Delsarte–Yudin and Cohn–Woo three-point bounds for 20 particles on the sphere S⁵ with the Coulomb repulsion 1/r

N = 20 classical particles lie on the unit sphere in ℝ⁶, and r is the chord between two. The energy E sums 1/r over all 190 pairs, and E₀ is its minimum.

Bounds are rounded outwards (lower ones down, upper ones up). The percentages that pairs and triples leave or close come from the printed bounds.

With t = x·y = 1 − r²/2, a pair has f(t) = 1/(2 − 2t)^(1/2). The zonal polynomials of S⁵ are P₁ = t, P₂ = (6t² − 1)/5, P₃ = (8t³ − 3t)/5, P₄ = (80t⁴ − 48t² + 3)/35, … By the addition theorem, each structure factor S_k = 1 + (1/10) Σ_pairs P_k(t) is a sum of squares. For h = Σ c_k P_k,
E = 200 c₀ − 10 h(1) + Σ_pairs (f − h) + 10 Σ_(k≥1) c_k S_k,
so E₀ ≥ 200 c₀ − 10 h(1) if h ≤ f and c₁, c₂, … ≥ 0.

Where should h touch f? The uniform moments are ⟨t^j⟩ = 0, 1/6, 0, 1/16, … If S₁ to S_m vanished, a particle's 19 partners would have Σ t^j = 20⟨t^j⟩ − 1 = −1, 7/3, −1, 1/4, … up to j = m. Rule m, the Gauss or Radau quadrature for these sums, puts w partners at each root t of a polynomial. As f's derivatives are nonnegative, its Hermite interpolant there is an h ≤ f. Each has c_k ≥ 0, and proves E₀ ≥ 10 Σ w f. The last column is the rule's own 1 + Σ w P_(m+1)(t), which no real configuration can make negative. All entries are calculated from the unrounded t and w.
m | polynomial | t (w) | f(t) | lower bound | S_(m+1)
1 | 19t + 1 | −1/19 (19) | 0.6892 | 130.94 | −2.7
2 | (t + 1)(27t − 2) | −1 (2.24), 2/27 (16.76) | 0.5000, 0.7348 | 134.35 | −2.0
3 | 39t² + 15t − 4 | −0.566 (5.95), 0.181 (13.05) | 0.5651, 0.7815 | 135.6078 | 0.85
At m = 4 the rule needs w = −3.9 at t = −1. Rule 3 has S₅ = 2.3, S₆ = 0.91, S₇ = 0.23, S₈ = 1.2, S₉ = 1.2, and nothing negative up to k = 16, so by duality those degrees add nothing.

For an explicit h of degree 3, round the nodes to −0.55, −0.55, 0.2, 0.2 (doubled where h is tangent). Calculated unrounded and shown to 6 decimals, f's divided differences are
order 0: 0.567962, 0.567962, 0.790569, 0.790569
order 1: 0.183213, 0.29681, 0.494106
order 2: 0.151462, 0.263061
order 3: 0.148799
h = 0.567962 + 0.183213(t + 0.55) + 0.151462(t + 0.55)² + 0.148799(t + 0.55)²(t − 0.2)
= 0.705544 + 0.362098t + 0.285381t² + 0.148799t³
= 0.753108 + 0.417897 P₁ + 0.237817 P₂ + 0.092999 P₃.
Here f − h = (t + 0.55)²(t − 0.2)² f⁽⁴⁾(ξ)/24 ≥ 0, h(1) = 1.501821 and E₀ ≥ 135.603.

Could real particles follow rule 3? Call its shells A, B. The polynomials ℓ_a = Σ ℓ_ak P_k that are 1 on shell a and 0 on the others are 0.2426 − 1.3385 P₁, 0.7574 + 1.3385 P₁. Sums of their products would be uniform averages, so a pair in shell c, at t, would carry 20 Σ ℓ_ak ℓ_bk P_k(t)/n_k − ℓ_a(1)δ_bc − ℓ_b(1)δ_ac triangles with the other sides a and b, where n_k = 1, 6 counts harmonics. The table uses the unrounded t and ℓ.
ab on c | Gram determinant | count
AA on A | −0.323 | −0.01
AB on A | 0.443 | 4.958
BB on A | 0.577 | 8.094
AA on B | 0.443 | 2.259
AB on B | 0.577 | 3.688
BB on B | 0.913 | 8.364
The count is negative for AA on A. About one particle, each of its B partners would see others at azimuthal cosines −0.619 (×3.688), 0.153 (×8.364), so (from the unrounded values) their structure factors on S⁴ would start 0, 0, 0.27, 1.12, 2.16, 0.62.

For three distinct particles x, y, z let u = x·y, v = x·z, p = y·z − uv and q = (1 − u²)(1 − v²). The zonal polynomials of the azimuths about x become Q₀ = 1, Q₁ = p, Q₂ = (5p² − q)/4, Q₃ = (7p³ − 3pq)/4, Q₄ = (21p⁴ − 14p²q + q²)/8, Q₅ = (33p⁵ − 30p³q + 5pq²)/8, … Averaged over triples, M_k[i, j] = 18⟨u^i v^j Q_k⟩ + ⟨u^(i+j) (1 − u²)^k⟩ is positive semidefinite, by the same addition theorem, and the Gram determinant requires q ≥ p². A semidefinite program adds this up to total degree D, and interval arithmetic verifies its bound.
D | moments | nearest shells t (w) with w > 0.06, uncertified | lower bound | seconds
6 | 22 | −0.57 (5.9), 0.18 (13) | 135.6090 | 0.1
8 | 40 | −0.57 (5.9), −0.3 (0.1), 0.18 (12.8), 0.27 (0.2) | 135.6130 | 0.2
10 | 66 | −0.56 (6), 0.18 (13) | 135.6131 | 1.8
12 | 101 | −0.56 (6), 0.18 (13) | no gain | 2.0
14 | 146 | −0.56 (6), 0.18 (13) | no gain | 6.1

The best of 1000 numerical descents has, numerically, the same distances around every particle. Its pairs lie at t = −0.654 (×20), −0.510 (×40), 0.163 (×80), 0.183 (×40), 0.308 (×10), where f = 0.5498, 0.5755, 0.7731, 0.7821, 0.8500 (at the unrounded t). Its verified energy gives 135.6131 ≤ E₀ ≤ 135.6507. Random positions average 147.45, so the correlation energy (the amount that the upper bound saves) is 11.80. Pairs alone leave 0.36% of the correlation energy. Triples close 2.8% of that at D = 6, 12.1% at D = 8, 12.4% at D = 10, 12.4% at D = 12 and 12.4% at D = 14, leaving 0.32%.

At D = 8 the gain over pairs (uncertified) falls to 52% without M₀, 27% without M₁ and 53% without M₂. It stays above 95% without any one of q ≥ p², M₃ and M₄. At D = 10, S₁ to S₅ are 0, 0, 0.0060, 0.85, 2.3 in the relaxed optimum (where 0 means under 10⁻⁴) and 0, 0.0029, 0, 0.92, 2.2 in the trial. On the trial, the certificate's slack comes from penalized triangles (77%), pairs off the contacts (12%), M₂ (10%) and smaller terms (1%). No pair's slack can exceed the gap, so interval bounds on it show that a ground state has every r ≥ 0.52.